Envelope bounds from Coulomb and oscillator tangents

(a) A particle in three dimensions has H = −∇² + V with V = ln r + 4 ln(r² + 1) (ħ²/2m = 1). E(n, ℓ) is the level with n radial nodes and angular momentum ℓ. Enclose E(0, 0), E(0, 8) and E(2, 1).
(b) As in (a), with V = ln r + 4 ln(r² + 4).

Bounds are rounded outwards (lower ones down, upper ones up). Percentage gaps come from the rounded numbers as printed.

(a) Here V′ = 1/r + 8r/(r² + 1), and
  (r²V′)′ = 1 + 8r²(r² + 3)/(r² + 1)² ≥ 0
  (V′/r)′ = −2/r³ − 16r/(r² + 1)² ≤ 0
So V is convex in −1/r and concave in r². It lies above each tangent A − Z/r, with levels A − Z²/(2n + 2ℓ + 2)², and below each tangent B + ω²r², with levels B + ω(4n + 2ℓ + 3).

E(0, 0). The best Coulomb contact solves r³V′ = 2, near r = 0.728. At r = 2/3, Z = r²V′ = 30/13 and A = V + rV′ = 45/13 + 4 ln(13/9) + ln(2/3), so E ≥ 45/13 + 4 ln(13/9) + ln(2/3) − (15/13)² > 3.19. For the oscillator r³V′ = 9/2 near 0.963. At r = 1, ω² = V′/(2r) = 5/2 and B = V − rV′/2 = 4 ln 2 − 5/2, so E ≤ 4 ln 2 − 5/2 + 3√(5/2) < 5.02.

E(0, 8). The best Coulomb contact solves r³V′ = 162, near r = 4.34. At r = 13/3, Z = r²V′ = 3315/89 and A = V + rV′ = 765/89 + 4 ln(178/9) + ln(13/3), so E ≥ 765/89 + 4 ln(178/9) + ln(13/3) − (1105/534)² > 17.71. For the oscillator r³V′ = 361/2 near 4.57. At r = 9/2, ω² = V′/(2r) = 1466/6885 and B = V − rV′/2 = −733/170 + 4 ln(85/4) + ln(9/2), so E ≤ −733/170 + 4 ln(85/4) + ln(9/2) + 19√(1466/6885) < 18.19.

E(2, 1). The best Coulomb contact solves r³V′ = 32, near r = 2.07. At r = 2, Z = r²V′ = 74/5 and A = V + rV′ = 37/5 + 4 ln 5 + ln 2, so E ≥ 37/5 + 4 ln 5 + ln 2 − (37/20)² > 11.10. For the oscillator r³V′ = 169/2 near 3.19. At r = 3, ω² = V′/(2r) = 41/90 and B = V − rV′/2 = −41/10 + 4 ln 10 + ln 3, so E ≤ −41/10 + 4 ln 10 + ln 3 + 13√(41/90) < 14.99.

The bounds, and their gap as a share of the state's kinetic energy, are
level | lower | upper | numerical (uncertified) | kinetic energy (uncertified) | gap
E(0, 0) | 3.19 | 5.02 | 4.528 | 2.21 | 83%
E(0, 8) | 17.71 | 18.19 | 17.930 | 4.29 | 11%
E(2, 1) | 11.10 | 14.99 | 13.570 | 3.81 | 102%

(b) Here V′ = 1/r + 8r/(r² + 4), and
  (r²V′)′ = 1 + 8r²(r² + 12)/(r² + 4)² ≥ 0
  (V′/r)′ = −2/r³ − 16r/(r² + 4)² ≤ 0
So V is convex in −1/r and concave in r².

E(0, 0). The best Coulomb contact solves r³V′ = 2, near r = 0.916. At r = 7/8, Z = r²V′ = 4879/2440 and A = V + rV′ = 697/305 + 4 ln(305/64) + ln(7/8), so E ≥ 697/305 + 4 ln(305/64) + ln(7/8) − (4879/4880)² > 7.39. For the oscillator r³V′ = 9/2 near 1.20. At r = 4/3, ω² = V′/(2r) = 405/416 and B = V − rV′/2 = −45/26 + 4 ln(52/9) + ln(4/3), so E ≤ −45/26 + 4 ln(52/9) + ln(4/3) + 3√(405/416) < 8.54.

E(0, 8). The best Coulomb contact solves r³V′ = 162, near r = 4.58. At r = 9/2, Z = r²V′ = 6705/194 and A = V + rV′ = 745/97 + 4 ln(97/4) + ln(9/2), so E ≥ 745/97 + 4 ln(97/4) + ln(9/2) − (745/388)² > 18.25. For the oscillator r³V′ = 361/2 near 4.80. At r = 5, ω² = V′/(2r) = 229/1450 and B = V − rV′/2 = −229/58 + 4 ln 29 + ln 5, so E ≤ −229/58 + 4 ln 29 + ln 5 + 19√(229/1450) < 18.69.

E(2, 1). The best Coulomb contact solves r³V′ = 32, near r = 2.37. At r = 5/2, Z = r²V′ = 1205/82 and A = V + rV′ = 241/41 + 4 ln(41/4) + ln(5/2), so E ≥ 241/41 + 4 ln(41/4) + ln(5/2) − (1205/656)² > 12.72. For the oscillator r³V′ = 169/2 near 3.47. At r = 7/2, ω² = V′/(2r) = 914/3185 and B = V − rV′/2 = −457/130 + 4 ln(65/4) + ln(7/2), so E ≤ −457/130 + 4 ln(65/4) + ln(7/2) + 13√(914/3185) < 15.86.

The bounds, and their gap as a share of the state's kinetic energy, are
level | lower | upper | numerical (uncertified) | kinetic energy (uncertified) | gap
E(0, 0) | 7.39 | 8.54 | 8.235 | 1.47 | 78%
E(0, 8) | 18.25 | 18.69 | 18.472 | 3.86 | 11%
E(2, 1) | 12.72 | 15.86 | 14.953 | 3.16 | 99.4%